Two-electron density-matrix bounds for AgF₄⁻, (8e, 8o)

The model geometry is planar D4h, with these bond lengths in Å: each Ag–F 1.91. H is the Coulomb Hamiltonian of 8 electrons in the 8 natural orbitals of a ¹Ag CASSCF/def2-SVP (core potential on Ag) solution, with 24 inner orbitals (7 ag, 1 b₁g, 1 b₂g, 2 b₃g, 5 b₁u, 5 b₂u, 3 b₃u) kept full. This finite model is defined by its integrals in double precision, and its lower bounds say nothing about the continuum.

Orbitals (D2h labels; outer means beyond the valence shells):
1 (b₃g), 2 (b₁g), 3 (b₂g), 4 (ag): Ag 4d
5 (b₃u), 6 (b₁u), 7 (b₂u), 8 (au): outer Ag f

The determinant Φ with occupations |22220000⟩ lies at −543.4315 hartree. E is H's lowest singlet eigenvalue, in millihartree (mEh) from there, and −E will be called the correlation energy. How closely does each positivity condition bound E, and what does it forbid?

Energy bounds are rounded outwards (lower ones down, upper ones up). The gaps and percentages that follow come from the printed numbers, and are rounded down where marked ≥.

⟨H⟩ is linear in the one- and two-electron density matrices (the moments), so its minimum under conditions that every state obeys is a lower bound, here certified in interval arithmetic. The minimizing moments are called the optimum. With annihilators a, occupations n = a†a and their total N, ⟨B†B⟩ ≥ 0 for any linear combination B of monomials aa (D), a†a† (Q) or a†a (G). For aaa (T1) or a†aa (T2), the three-electron terms cancel in ⟨B†B + BB†⟩ ≥ 0. The moments are spin-invariant, and obey the sum rules ⟨X(N − 8)⟩ = ⟨XS_z⟩ = 0 for X = 1 or a†a. So the 8 electrons form 10 singlet and 18 triplet pairs, as do the 8 holes. The 184 distinct moments fill blocks of these sizes.
operators | Ag | B₁g | B₂g | B₃g | Au | B₁u | B₂u | B₃u
D, Q, spin 0 | 8 | 4 | 4 | 4 | 4 | 4 | 4 | 4
D, Q, spin 1 | 0 | 4 | 4 | 4 | 4 | 4 | 4 | 4
G, spin 0 | 8 | 8 | 8 | 8 | 8 | 8 | 8 | 8
G, spin 1 | 8 | 8 | 8 | 8 | 8 | 8 | 8 | 8
T1, spin 1/2 | 21 | 21 | 21 | 21 | 21 | 21 | 21 | 21
T1, spin 3/2 | 7 | 7 | 7 | 7 | 7 | 7 | 7 | 7
T2, spin 1/2 | 64 | 64 | 64 | 64 | 64 | 64 | 64 | 64
T2, spin 3/2 | 28 | 28 | 28 | 28 | 28 | 28 | 28 | 28

H couples Φ by V = 274 mEh to a function with occupations |22111100⟩ that lies Δ = 5963 above it, so those two alone reach about Δ/2 − √(V² + Δ²/4) = −13. Full CI (252 ¹Ag functions) gives a state Ψ with the leading weights |22220000⟩ 0.989, |22111100⟩ 0.0016, |21211010⟩ 0.0016, |21120110⟩ 0.00077, |12120101⟩ 0.00071, |11220011⟩ 0.00071 and occupations 1.997, 1.994, 1.994, 1.993, 0.006, 0.005, 0.005, 0.005. Ψ proves E ≤ −70.9300 and is numerically exact, so a lower bound's gap to that is its own slack. Among cheaper upper bounds, CISD (41 functions) gives −70.19 and CISDTQ (211 functions) gives −70.9271.

In the ladder, Pauli caps each spin orbital at one electron. An eigenvalue is the least value of a condition's mean square over B with coefficients of norm 1, and the last column has those below −10⁻⁵ of the next two conditions, at each optimum.
conditions | E ≥ | gap | gap over −E | seconds | eigenvalues
D | −1176 | 1105.07 | 1558% | 0.02 | Q −0.97, G −5.9
D+Pauli | −1176 | 1105.07 | 1558% | 0.02 | Q −0.97, G −5.9
DQ | −502 | 431.07 | 608% | 0.03 | G −0.49, T1 −0.066
DG | −80.70 | 9.77 | 14% | 0.05 | Q −0.0067, T1 −0.0052
DQG | −78.02 | 7.09 | 10% | 0.07 | T1 −0.0012, T2 −0.0017
DQG+T1 | −72.94 | 2.01 | 2.8% | 0.1 | T2 −0.00028
DQG+T2 | −70.9524 | 0.0224 | 0.032% | 0.5 | –
DQG+T1+T2 | −70.9524 | 0.0224 | 0.032% | 0.8 | –

The D+Pauli optimum violates Q, for example on orbital 2 [Ag 4d]. For B = a†₂↑a†₂↓, B†B = (1−n₂↑)(1−n₂↓) = 1 − n₂↑ − n₂↓ + n₂↑n₂↓ has the mean 0.001 in Ψ, but −0.968 in that optimum. In all, Q closes 61% of the D+Pauli gap. Imposing this inequality alone gives E ≥ −1098, or 12% of the gain from Q.

The DQ optimum violates G, for example on orbitals 1, 3 [Ag 4d]. Take B₁ = a†₃↓a₁↓ and B₂ = a†₁↑a₃↑.
rounded mean of | Ψ | DQ
B₁†B₁ = n₁↓(1−n₃↓) = n₁↓ − n₁↓n₃↓ | 0.003 | −0.005
B₂†B₂ = (1−n₁↑)n₃↑ = n₃↑ − n₁↑n₃↑ | 0.001 | −0.005
B₁†B₂ = a†₁↓a₃↓a†₁↑a₃↑ = a†₁↑a†₁↓a₃↓a₃↑ | 0.000 | 0.024
The last column's −0.005 for B₁ is already impossible, and the cross term makes it worse. For B = B₁ − B₂, ⟨B†B⟩ = −0.005 − 0.005 − 2×0.024 = −0.058, against 0.004 in Ψ. In all, G closes 98% of the DQ gap. Imposing this 2×2 block alone gives E ≥ −493, or 2.1% of the gain from G. All of G on these 2 orbitals gives E ≥ −490, or 2.8% of that gain.

The DG optimum violates Q, for example on orbitals 2 [Ag 4d] and 7 [outer Ag f]. Take B₁ = a†₇↑a†₇↓ and B₂ = a†₂↑a†₂↓.
rounded mean of | Ψ | DG
B₁†B₁ = (1−n₇↑)(1−n₇↓) = 1 − n₇↑ − n₇↓ + n₇↑n₇↓ | 0.9953 | 0.9958
B₂†B₂ = (1−n₂↑)(1−n₂↓) = 1 − n₂↑ − n₂↓ + n₂↑n₂↓ | 0.0008 | 0.0001
B₁†B₂ = a₇↓a₇↑a†₂↑a†₂↓ = a†₂↑a†₂↓a₇↓a₇↑ | −0.0212 | −0.0307
In the last column the cross term's size exceeds the Cauchy–Schwarz limit √(0.9958×0.0001) = 0.0100. For B = B₁ + 21B₂, ⟨B†B⟩ = 0.9958 + 441×0.0001 − 42×0.0307 = −0.2495, against 0.4577 in Ψ. In all, Q closes 27% of the DG gap. Imposing this 2×2 block alone gives E ≥ −80.66, or 1.5% of the gain from Q. All of Q on these 2 orbitals gives E ≥ −80.66, or 1.5% of that gain.

The DQG optimum violates T1, for example on orbitals 1, 2, 3 [Ag 4d] and 6, 8 [outer Ag f]. Take B₁ = a₆↑a₂↑a₁↑ and B₂ = a₈↑a₃↑a₂↑ (braces are anticommutators).
rounded mean of | Ψ | DQG
{B₁†, B₁} = n₁↑n₂↑n₆↑ + (1−n₁↑)(1−n₂↑)(1−n₆↑) = 1 − n₁↑ − n₂↑ − n₆↑ + n₁↑n₂↑ + n₁↑n₆↑ + n₂↑n₆↑ | 0.0023 | 0.0022
{B₂†, B₂} = n₂↑n₃↑n₈↑ + (1−n₂↑)(1−n₃↑)(1−n₈↑) | 0.0009 | −0.0001
{B₁†, B₂} = −[n₂↑ + (1−n₂↑)]a†₁↑a†₆↑a₈↑a₃↑ = −a†₁↑a†₆↑a₈↑a₃↑ | −0.0012 | −0.0014
The last column's −0.0001 for B₂ is already impossible, and the cross term makes it worse. For B = B₁ + 2B₂, ⟨B†B + BB†⟩ = 0.0022 − 4×0.0001 − 4×0.0014 = −0.0038, against 0.0011 in Ψ. In all, T1 closes 72% of the DQG gap. Imposing this 2×2 block alone gives E ≥ −77.91, or 2.2% of the gain from T1. All of T1 on these 5 orbitals gives E ≥ −77.87, or 3.0% of that gain.

The DQG optimum violates T2, for example on orbitals 2, 4 [Ag 4d] and 5, 7 [outer Ag f]. Take B₁ = a†₇↓a₇↑a₅↑ and B₂ = a†₂↓a₇↑a₄↑.
rounded mean of | Ψ | DQG
{B₁†, B₁} = n₅↑n₇↑(1−n₇↓) + (1−n₅↑)(1−n₇↑)n₇↓ = n₇↓ + n₅↑n₇↑ − n₅↑n₇↓ − n₇↑n₇↓ | 0.00214 | 0.00167
{B₂†, B₂} = (1−n₂↓)n₄↑n₇↑ + n₂↓(1−n₄↑)(1−n₇↑) | 0.00253 | 0.00159
{B₁†, B₂} = [n₇↑ + (1−n₇↑)]a†₂↓a†₅↑a₇↓a₄↑ = a†₂↓a†₅↑a₇↓a₄↑ | 0.00185 | 0.00202
In the last column the cross term's size exceeds the Cauchy–Schwarz limit √(0.00167×0.00159) = 0.00163. For B = B₁ − B₂, ⟨B†B + BB†⟩ = 0.00167 + 0.00159 − 2×0.00202 = −0.00078, against 0.00097 in Ψ. In all, T2 closes 99.7% of the DQG gap. Imposing this 2×2 block alone gives E ≥ −77.96, or 0.8% of the gain from T2. All of T2 on these 4 orbitals gives E ≥ −77.87, or 2.1% of that gain.

The DQG+T1 optimum violates T2, for example on orbitals 1, 2, 3, 4 [Ag 4d] and 5, 6, 7, 8 [outer Ag f]. Take B₁ = a†₁↓a₅↑a₄↑, B₂ = a†₁↓a₆↑a₃↑, B₃ = a†₁↓a₇↑a₂↑ and B₄ = a†₁↓a₈↑a₁↑.
rounded mean of | Ψ | DQG+T1
{B₁†, B₁} = (1−n₁↓)n₄↑n₅↑ + n₁↓(1−n₄↑)(1−n₅↑) = n₁↓ − n₁↓n₄↑ − n₁↓n₅↑ + n₄↑n₅↑ | 0.001254 | 0.001089
{B₂†, B₂} = (1−n₁↓)n₃↑n₆↑ + n₁↓(1−n₃↑)(1−n₆↑) | 0.000901 | 0.000952
{B₃†, B₃} = (1−n₁↓)n₂↑n₇↑ + n₁↓(1−n₂↑)(1−n₇↑) | 0.000901 | 0.000952
{B₄†, B₄} = n₁↑(1−n₁↓)n₈↑ + (1−n₁↑)n₁↓(1−n₈↑) | 0.000189 | 0.000090
{B₁†, B₂} = [(1−n₁↓) + n₁↓]a†₄↑a†₅↑a₆↑a₃↑ = a†₄↑a†₅↑a₆↑a₃↑ | −0.000272 | −0.000247
{B₁†, B₃} = [(1−n₁↓) + n₁↓]a†₄↑a†₅↑a₇↑a₂↑ = a†₄↑a†₅↑a₇↑a₂↑ | −0.000272 | −0.000247
{B₁†, B₄} = [(1−n₁↓) + n₁↓]a†₄↑a†₅↑a₈↑a₁↑ = a†₄↑a†₅↑a₈↑a₁↑ | −0.000115 | −0.000125
{B₂†, B₃} = [(1−n₁↓) + n₁↓]a†₃↑a†₆↑a₇↑a₂↑ = a†₃↑a†₆↑a₇↑a₂↑ | −0.000162 | −0.000164
{B₂†, B₄} = [(1−n₁↓) + n₁↓]a†₃↑a†₆↑a₈↑a₁↑ = a†₃↑a†₆↑a₈↑a₁↑ | −0.000180 | −0.000173
{B₃†, B₄} = [(1−n₁↓) + n₁↓]a†₂↑a†₇↑a₈↑a₁↑ = a†₂↑a†₇↑a₈↑a₁↑ | −0.000180 | −0.000173
For B = B₁ + B₂ + B₃ + 3B₄, the last column gives ⟨B†B + BB†⟩ = 0.001089 + 0.000952 + 0.000952 + 9×0.000090 − 2×0.000247 − 2×0.000247 − 6×0.000125 − 2×0.000164 − 6×0.000173 − 6×0.000173 = −0.000339, against 0.000495 in Ψ. In all, T2 closes 99% of the DQG+T1 gap. Imposing this 4×4 block alone gives E ≥ −72.922, or 0.9% of the gain from T2.

The optima's moments, here and above, are uncertified. In this selection, n with no arrow counts both spins.
rounded mean of | Ψ | DQG+T1+T2 | DQG+T1 | DQG | DQ
n₁ | 1.997 | 1.997 | 1.997 | 1.995 | 1.960
n₂, n₃ | 1.994 | 1.994 | 1.994 | 1.994 | 1.960
n₄ | 1.993 | 1.993 | 1.993 | 1.993 | 1.960
n₅ | 0.006 | 0.006 | 0.006 | 0.006 | 0.040
n₆, n₇ | 0.005 | 0.005 | 0.006 | 0.006 | 0.040
n₈ | 0.005 | 0.005 | 0.005 | 0.005 | 0.040
a†₅↑a†₅↓a₄↓a₄↑ | −0.024 | −0.024 | −0.027 | −0.028 | −0.142
a†₇↑a†₇↓a₂↓a₂↑ | −0.021 | −0.021 | −0.025 | −0.023 | −0.136
a†₆↑a†₆↓a₄↓a₄↑ | −0.017 | −0.017 | −0.017 | −0.024 | −0.074

So −70.9524 ≤ E ≤ −70.9300. CISD provably holds at least 70.19/78.02 ≥ 89.9% of the correlation energy by DQG, and 70.19/70.9524 ≥ 98.9% by DQG+T1+T2.